Bounds on the magnetization curve of the spin-1/2 Heisenberg antiferromagnet on a bond-depleted simple cubic lattice, J = (1, 1/4, 1)

Spins 1/2 sit on an infinite simple cubic lattice with 1/3 of its bonds removed. Its 3D cell has eight sites (A1 to A4, B1 to B4), and A1(1,0,0) is A1 shifted by (1,0,0) cells. Each cell's 16 bonds form three symmetry classes:
class 1, J₁ = 1: A1–A1(1,0,0), A2–A2(1,0,0), A3–A3(1,0,0), A4–A4(1,0,0) (making chains)
class 2, J₂ = 1/4: A1–B1, A1–B3, A2–B1, A2–B3, A3–B2, A3–B4, A4–B2, A4–B4 (making squares)
class 3, J₃ = 1: A1–A3(0,0,1), A1–A4(0,1,1), A2–A3, A2–A4(0,1,0) (making squares)
H = Σ J Sᵢ·Sⱼ − h Σ Sᶻᵢ counts each bond once, with ħ = 1. Bound the ground-state energy per site e at every h ≥ 0, and the field h* at which all spins become polarized.

Decimal bounds and ranges are rounded outwards (lower ends down, upper ends up). Gaps and the trial energy's size come from the rounded bounds.

Let c₁, c₂, c₃ be the mean of ⟨S·S⟩ over each class, and m that of ⟨Sᶻ⟩, which by site letter is m = (1/2)m(A) + (1/2)m(B). Then e = (1/2)c₁ + (1/4)c₂ + (1/2)c₃ − hm. A piece with total spin T has Tᶻ ≤ T, so any rising line under its levels, plotted against T, is an operator inequality in Tᶻ. Averaged over the piece's symmetry copies, it holds for these means in any state. S₁, S₂, … are a piece's spins as listed, and a sum of spins shares its letter with its quantum number.

The bond A1–A1(1,0,0) has levels −3/4, 1/4 at T = 0, 1, so c₁ ≥ max[−3/4, 2m(A) − 3/4].
The bond A1–B1 likewise gives c₂ ≥ max[−3/4, m(A) + m(B) − 3/4].
The bond A1–A3(0,0,1) likewise gives c₃ ≥ max[−3/4, 2m(A) − 3/4].
(a) On the four-arm star {A1, A1(1,0,0), A1(−1,0,0), A3(0,0,1), A4(0,1,1)}, K = S₂+S₃+S₄+S₅ and T = S₁+K give S₁·K = (1/2)T(T+1) − (1/2)K(K+1) − 3/8. Its lowest level for each T is −1, −3/2, 1 at T = 1/2, 3/2, 5/2, and Tᶻ averages to 5m(A). So
  2c₁ + 2c₃ ≥ max[−3/2, (25/2)m(A) − 21/4].
(b) On the two-arm star {A1, B1, B3}, K = S₂+S₃ and T = S₁+K give S₁·K = (1/2)T(T+1) − (1/2)K(K+1) − 3/8. Its lowest level for each T is −1, 1/2 at T = 1/2, 3/2, and Tᶻ averages to m(A) + 2m(B). So
  2c₂ ≥ max[−1, (3/2)m(A) + 3m(B) − 7/4].
(c) On the square {A1, A3(1,0,1), A1(1,0,0), A3(0,0,1)} (opposite corners first), K = S₁+S₂, L = S₃+S₄ and T = K+L give K·L = (1/2)T(T+1) − (1/2)L(L+1) − (1/2)K(K+1). Its lowest level for each T is −2, −1, 1 at T = 0, 1, 2, and Tᶻ averages to 4m(A). So
  2c₁ + 2c₃ ≥ max[−2, 4m(A) − 2, 8m(A) − 3].

Minimizing e under these, with c₁ ≤ 1/4, c₂ ≤ 1/4, c₃ ≤ 1/4, |m(A)| ≤ 1/2 and |m(B)| ≤ 1/2, gives a broken line:
h | optimal c₁, c₂, c₃ | optimal m(A), m(B) | e ≥
0 to 1/2 | 0, −1/2, −3/4 | 0, 1/4 | −1/2 − (1/8)h
1/2 to 3/4 | −1/4, −5/16, −1/2 | 1/8, 5/16 | −29/64 − (7/32)h
3/4 to 19/8 | −1/4, −1/32, −1/2 | 1/8, 1/2 | −49/128 − (5/16)h
19/8 to 35/8 | −1/4, 1/16, −1/4 | 1/4, 1/2 | −15/64 − (3/8)h
above 35/8 | 1/4, 1/4, 1/4 | 1/2, 1/2 | 5/16 − (1/2)h
As e is concave in h, and its slope is at least −1/2, only the corners need proof, each by a positive combination of the inequalities:
  h = 0: e = (1/2)(c₁ + c₃) + (1/4)c₂ ≥ −3/8 − 1/8 = −1/2
  h = 1/2: e = (1/4)(c₂ − m(A) − m(B)) + (1/2)(c₁ + c₃) ≥ −3/16 − 3/8 = −9/16
  h = 3/4: e = (13/32)(c₁ + c₃) + (1/16)(4c₂ − 3m(A) − 6m(B)) + (3/32)(c₁ + c₃ − 2m(A)) ≥ −39/128 − 7/32 − 3/32 = −79/128
  h = 19/8: e = (13/16)(−m(B)) + (1/16)(4c₂ − 3m(A) − 6m(B)) + (1/2)(c₁ + c₃ − 2m(A)) ≥ −13/32 − 7/32 − 1/2 = −9/8
  h = 35/8: e = (29/16)(−m(B)) + (1/2)(c₁ − 2m(A)) + (1/2)(c₃ − 2m(A)) + (1/16)(4c₂ − 3m(A) − 6m(B)) ≥ −29/32 − 3/8 − 3/8 − 7/32 = −15/8

Trial states give upper bounds. In the cone state the spins have azimuth 0° at A1, 0° at A2, 180° at A3, 180° at A4, 180° at B1, 0° at B2, 180° at B3, 0° at B4, advancing by 180°, 0° and 0° per cell along the axes, and one polar angle θ. So e ≤ −(5/16) sin²θ + (5/16) cos²θ − (1/2)h cos θ, which is least at cos θ = (2/5)h, up to 1.
State 1 has each class-3 square at its lowest level with T = Tᶻ = 0, and the other spins up: c₁ = 0, c₂ = 0, c₃ = −1/2 and m = 1/4, so e ≤ −1/4 − (1/4)h.
State 2 has each class-3 square at its lowest level with T = Tᶻ = 1, shared equally by its sites, and the other spins up: c₁ = 1/16, c₂ = 1/8, c₃ = −1/4 and m = 3/8, so e ≤ −1/16 − (3/8)h.
State 3 has all spins up: c₁ = 1/4, c₂ = 1/4, c₃ = 1/4 and m = 1/2, so e ≤ 5/16 − (1/2)h.

The pieces are added one at a time below. Gaps are relative to 0.312, the size of the trial energy at h = 0. The last column is what the inequalities allow once e is at most the trial energy, before that is rounded.
h | e ≥ from bonds | with (a) | with (b) | with (c) | e ≤ | gap | m over its saturated value
0 | −0.938 | −0.563 | −0.500 | −0.500 | −0.312 (cone) | 60% | ≤ 0.69
1 | −1.063 | −0.735 | −0.715 | −0.696 | −0.500 (state 1) | 63% | ≤ 0.82
2 | −1.313 | −1.079 | −1.059 | −1.008 | −0.812 (state 2) | 63% | 0.33 to 0.90
3 | −1.563 | −1.422 | −1.403 | −1.360 | −1.187 (state 3) | 55% | 0.50 to 1.00
4 | −1.813 | −1.766 | −1.747 | −1.735 | −1.687 (state 3) | 15% | 0.69 to 1.00

Above h = 35/8 the lower bound equals the polarized state's energy, so h* ≤ 35/8. The cone is lower than that state up to h = 5/2. Small tilts εu, with u = 1, 1, −1, −1, 0, 0, 0, 0 on A1, A2, A3, A4, B1, B2, B3, B4 and reversed with each step along the first axis, do better. As Σ(uᵢ − uⱼ)² is 16, 8 and 16 by class, they change a cell's energy by ε²/2 times hΣSᵢuᵢ² − ΣJSᵢSⱼ(uᵢ − uⱼ)² = 2h − 17/2, which is negative for h < 17/4. So 4.250 ≤ h* ≤ 4.375.